Linear H₄³⁺ along a magnetic field of 2.4e8 T

Nuclei of charges 1, 1, 1 and 1 are fixed on the z axis at −1.35, −0.45, 0.45 and 1.35, at distances r₁, r₂, r₃ and r₄ from the electron. In atomic units the nonrelativistic electron has H = ½(p + A)² − 500 − 1/r₁ − 1/r₂ − 1/r₃ − 1/r₄, with A = 500(−y, x, 0), so B = 1000, and the lowest Landau level is at 0. In the 3D continuum, enclose E, the lowest level with L_z = −3.

Bounds, including those on constants and percentages, are rounded outwards (lower ones down, upper ones up), as are the least and greatest depths. Gaps and percentages come from the printed numbers.

A share 0.022 of p²/2 holds the united charge's level n = 4 at −0.5/0.022, and lowers the Landau level by 2000(1 − √0.978) ≈ 22.1, so E ≥ −44.9.

The Landau level n costs 1000n. Let Vₙ(z) be the attraction's element between levels 0 and n. A unit charge at the origin has V₀ = √500·[(15 − 18ζ² + 12ζ⁴ − 8ζ⁶)g + 30ζ − 16ζ³ + 8ζ⁵]/48, with ζ = √500·|z| and g = √π exp(ζ²) erfc ζ. That peaks at (5/16)√(500π) ≤ 12.39, where (Vₙ/V₀)² = 1/16, 9/640 and 5/1024 for n = 1, 2, 3, and falls as 1/|z| − 0.004/|z|³. On n ≥ 1, a computed matrix norm gives 1/r ≤ 0.43n√B, so the attraction uses at most 4·0.43/√1000 ≤ 0.055 of those levels' cost. Completing the square on them puts E between the lowest levels of the 1D wells V₀ (of all the nuclei) and
  W = V₀ + Y/0.945,  Y = Σ Vₙχₙ over all n ≥ 1.
Freezing z gives χₙ = Vₙ/(1000n), and Schur's test allows the smoothed χₙ = (1000n + ½p_z²)⁻¹Vₙ. The table's Y is summed from unrounded Vₙ.
z | axial attraction | V₀ | V₁ | V₂ | frozen Y | smoothed Y
0 | 5.93 | 5.84 | 0.0425 | 9.0e-4 | 1.8e-6 | 1.9e-6
0.45 | ∞ | 15.2 | 3.10 | 1.5 | 0.011 | 0.0095
0.9 | 5.63 | 5.54 | 0.0418 | 8.9e-4 | 1.8e-6 | 1.8e-6
1.35 | ∞ | 14.4 | 3.10 | 1.5 | 0.011 | 0.0095
1.3725 | 46.4 | 13.8 | 2.70 | 1.2 | 0.0082 | 0.0074
1.395 | 24.2 | 12.5 | 1.97 | 0.71 | 0.0042 | 0.0042
1.44 | 13.0 | 9.94 | 0.915 | 0.21 | 8.6e-4 | 9.7e-4
1.53 | 7.33 | 6.77 | 0.235 | 0.024 | 5.6e-5 | 6.3e-5
1.8 | 3.72 | 3.68 | 0.0215 | 4.5e-4 | 4.6e-7 | 4.7e-7
3.15 | 1.43 | 1.42 | 5.08e-4 | 5.8e-7 | 2.6e-10 | 2.6e-10

The nodes of u″ = −q²u, q² = 2(depth + ε), count the levels below ε. Take ε = −12.31 with the frozen W's greatest depth in each step, and ε = −7.08 with V₀'s least. Start from u′(0) = 0, by symmetry, and carry q and u′/u unrounded.
z | greatest | q | final u′/u | least | q | final u′/u
0 to 0.23 | 7.21 | 3.19i | 2.00 | 5.83 | 1.58i | 0.551
0.23 to 0.32 | 9.27 | 2.47i | 2.16 | 7.19 | 0.469 | 0.506
0.32 to 0.39 | 12.5 | 0.616 | 1.85 | 9.24 | 2.08 | 0.195
0.39 to 0.46 | 15.2 | 2.40 | 1.27 | 12.4 | 3.26 | −0.556
0.46 to 0.52 | 15.1 | 2.36 | 0.871 | 11.8 | 3.07 | −1.17
0.52 to 0.59 | 11.9 | 0.906i | 0.875 | 8.83 | 1.87 | −1.54
0.59 to 0.7 | 8.86 | 2.63i | 1.48 | 6.64 | 0.938i | −1.74
0.7 to 1.1 | 6.66 | 3.36i | 3.19 | 5.53 | 1.76i | −1.67
1.1 to 1.3 | 12.5 | 0.616 | 1.90 | 6.34 | 1.22i | −2.06
1.3 to 1.4 | 14.5 | 2.09 | 1.22 | 12.2 | 3.20 | −3.96
Beyond 1.4 the depths 12.3 and 0 add a node if u′/u < −0.141 and −3.76. With 0 and 1 nodes in z > 0, −12.31 ≤ E ≤ −7.08.

With fine steps, and χ₁ to χ_N smoothed and used in the trial f(z)(|0⟩ + Σχₙ|n⟩):
N | lower | upper | gap/binding | seconds
0 | −8.2150 | −8.2129 | 0.026% | 0.9
1 | −8.21485 | −8.21420 | 0.0079% | 0.9
3 | −8.21484 | −8.21433 | 0.0062% | 1
10 | −8.21483 | −8.21434 | 0.0060% | 1
Relative gaps use the electron's binding energy at the best upper bound, 8.21434, or about 224 eV. The adiabatic approximation, which keeps V₀ alone, has its level between −8.21337 and −8.21298. So the fine steps account for a gap of at most 0.0048%, and that approximation misses between 0.011% and 0.023% of the binding. The binding energy is overstated 5.5 times by the shared kinetic energy.

The adiabatic state has ⟨V₀⟩ ≈ 8.81 and √⟨z²⟩ ≈ 0.673 (uncertified), and rms distance from the axis √(8/1000) ≈ 0.0894.

At spacing R the nuclei repel with (13/3)/R:
R | E from | to | total from | to
0.225 | −17.4598 | −17.4586 | 1.7994 | 1.8007
0.45 | −12.3504 | −12.3496 | −2.7208 | −2.7199
0.675 | −9.7427 | −9.7420 | −3.3230 | −3.3222
0.9 | −8.2149 | −8.2143 | −3.4001 | −3.3994
1.35 | −6.6002 | −6.5997 | −3.3904 | −3.3898
1.8 | −5.8544 | −5.8539 | −3.4470 | −3.4464
3.6 | −5.0086 | −5.0081 | −3.8049 | −3.8043
So among equal spacings the total has a local minimum between R = 0.675 and 1.35. A lone H with L_z = −3 has its lowest level between −4.3086 and −4.3082, below every total here.